Effective mass along ∇z from the ground state's density, in a tetragonal lattice with space group P4₂mc

In the infinite continuum, H = −∇² + (∇²√ρ)/√ρ has ground state √ρ, where

ρ = 1 − 0.2 C₁ − 0.15 C₂ + 0.4 C₃
C₁ = cos x + cos y
C₂ = cos x cos z − cos y cos z
C₃ = sin 2z

The coordinates are the phases of the reciprocal basis vectors, in which ∇² = ∂x² + ∂y² + 0.75∂z². For small k along ∇z the lowest band is φ|k|². Bound φ = m/m*, which is also a mean-field condensate's superfluid fraction at this density.

Bounds are rounded outwards (lower ones down, upper ones up). Percentages come from the printed numbers.

For periodic u, the state √ρ exp(iκ(z + u)) has energy κ²J, where J = ⟨ρ|∇(z + u)|²⟩ is a mean over the cell. The best u is exact to order κ², so φ = min J/0.75. Subdividing the cell proves 0.19 ≤ ρ ≤ 1.81, so φ ≥ 0.19. By Cauchy–Schwarz, any conserved current also gives a lower bound. A uniform one gives φ ≥ 1/⟨1/ρ⟩ ≥ 0.83, and straight streamlines (Leggett) the mean of each line's harmonic mean, φ ≥ 0.89. At fixed z, ρ averages to 1 + 0.4 sin 2z, so the best u(z) gives the harmonic mean of that, φ ≤ 0.917.

Any u has a residual r = ∇·ρ∇(z + u), and correcting it would lower J by exactly ⟨r (−∇·ρ∇)⁻¹ r⟩. Replacing ρ there by its extremes puts the minimum between J − R/0.19 and J − R/1.81, where R = ⟨r (−∇²)⁻¹ r⟩. These ten waves are needed, with −∇²f = tf:

wave | t | mean square
f₁ = cos x sin z − cos y sin z | 1.75 | 1/2
f₂ = cos 2z | 3 | 1/2
f₃ = cos x cos z − cos y cos z | 1.75 | 1/2
f₄ = sin 2z | 3 | 1/2
f₅ = cos x cos 2z + cos y cos 2z | 4 | 1/2
f₆ = cos 2x sin z − cos 2y sin z | 4.75 | 1/2
f₇ = cos x cos y sin 2z | 5 | 1/8
f₈ = cos 2x sin 2z + cos 2y sin 2z | 7 | 1/2
f₉ = cos x cos 3z − cos y cos 3z | 7.75 | 1/2
f₁₀ = sin 4z | 12 | 1/2

∇z·∇C₁ = 0, ∇z·∇C₂ = −0.75 f₁ and ∇z·∇C₃ = 1.5 f₂. So u = 0 has r = 0.1125 f₁ + 0.6 f₂ and R = 0.1125²×(1/2)/1.75 + 0.6²×(1/2)/3 ≈ 0.06362, giving 0.553 ≤ φ ≤ 0.954, which gains nothing from below. Next vary u in f₁ and f₂.

−∇·(C₁∇f₁) = (11/8) f₆
−∇·(C₂∇f₁) = (3/4) f₄ − (5/2) f₇ + (7/8) f₈
−∇·(C₃∇f₁) = (1/8) f₃ − (13/8) f₉
−∇·(C₁∇f₂) = 3 f₅
−∇·(C₂∇f₂) = (3/4) f₃ + (9/4) f₉
−∇·(C₃∇f₂) = 3 f₁₀

With coefficients c₁ and c₂, J = 0.75 − 0.1125 c₁ − 0.6 c₂ + 0.875 c₁² + 1.5 c₂². Near its minimum, u = 0.06 f₁ + 0.2 f₂ has J ≈ 0.6864 and
r = 0.0075 f₁ + 0.0195 f₃ + 0.00675 f₄ + 0.12 f₅ + 0.0165 f₆ − 0.0225 f₇ + 0.007875 f₈ + 0.1065 f₉ − 0.24 f₁₀.
Then R ≈ 0.00511 (its largest parts being 47% from f₁₀, 35% from f₅ and 14% from f₉), so 0.879 ≤ φ ≤ 0.912. The best u has the symmetry of ∇z·∇ρ, and all such waves up to a cutoff give:

symmetrized waves in u | J/0.75 ≤ | φ ≥ | φ ≤ | width/(1 − φ) | time
6 with t ≤ 3 | 0.916 | 0.879 | 0.912 | 35% | 1 ms
16 with t ≤ 5.75 | 0.913 | 0.888 | 0.910 | 23% | 5 ms
39 with t ≤ 12 | 0.9076 | 0.9031 | 0.9071 | 4.3% | 1 ms
88 with t ≤ 22.75 | 0.9068 | 0.9054 | 0.9066 | 1.3% | 7 ms
197 with t ≤ 40.75 | 0.906401 | 0.906297 | 0.906391 | 0.10% | 9 ms
437 with t ≤ 72 | 0.9063721 | 0.9063624 | 0.9063711 | 0.0093% | 31 ms
640 with t ≤ 94 | 0.9063694 | 0.9063680 | 0.9063692 | 0.0013% | 53 ms

So 1.1033031 ≤ m*/m ≤ 1.1033047. Second order in ρ − 1 gives 1 − 0.06362/0.75, which is provably too high, by about 9.4% of 1 − φ. Along ∇x, φ lies in [0.9754, 0.9755], so that direction is lighter.

Changing the modulation gives:

ρ | second order | certified φ
1 − 0.1 C₁ − 0.075 C₂ + 0.2 C₃ | 0.9788 | [0.9783, 0.9784]
1 − 0.15 C₂ + 0.4 C₃ | 0.9152 | [0.9101, 0.9102]
1 − 0.2 C₁ + 0.4 C₃ | 0.9200 | [0.9129, 0.9130]
1 − 0.2 C₁ − 0.15 C₂ | 0.9952 | [0.9950, 0.9951]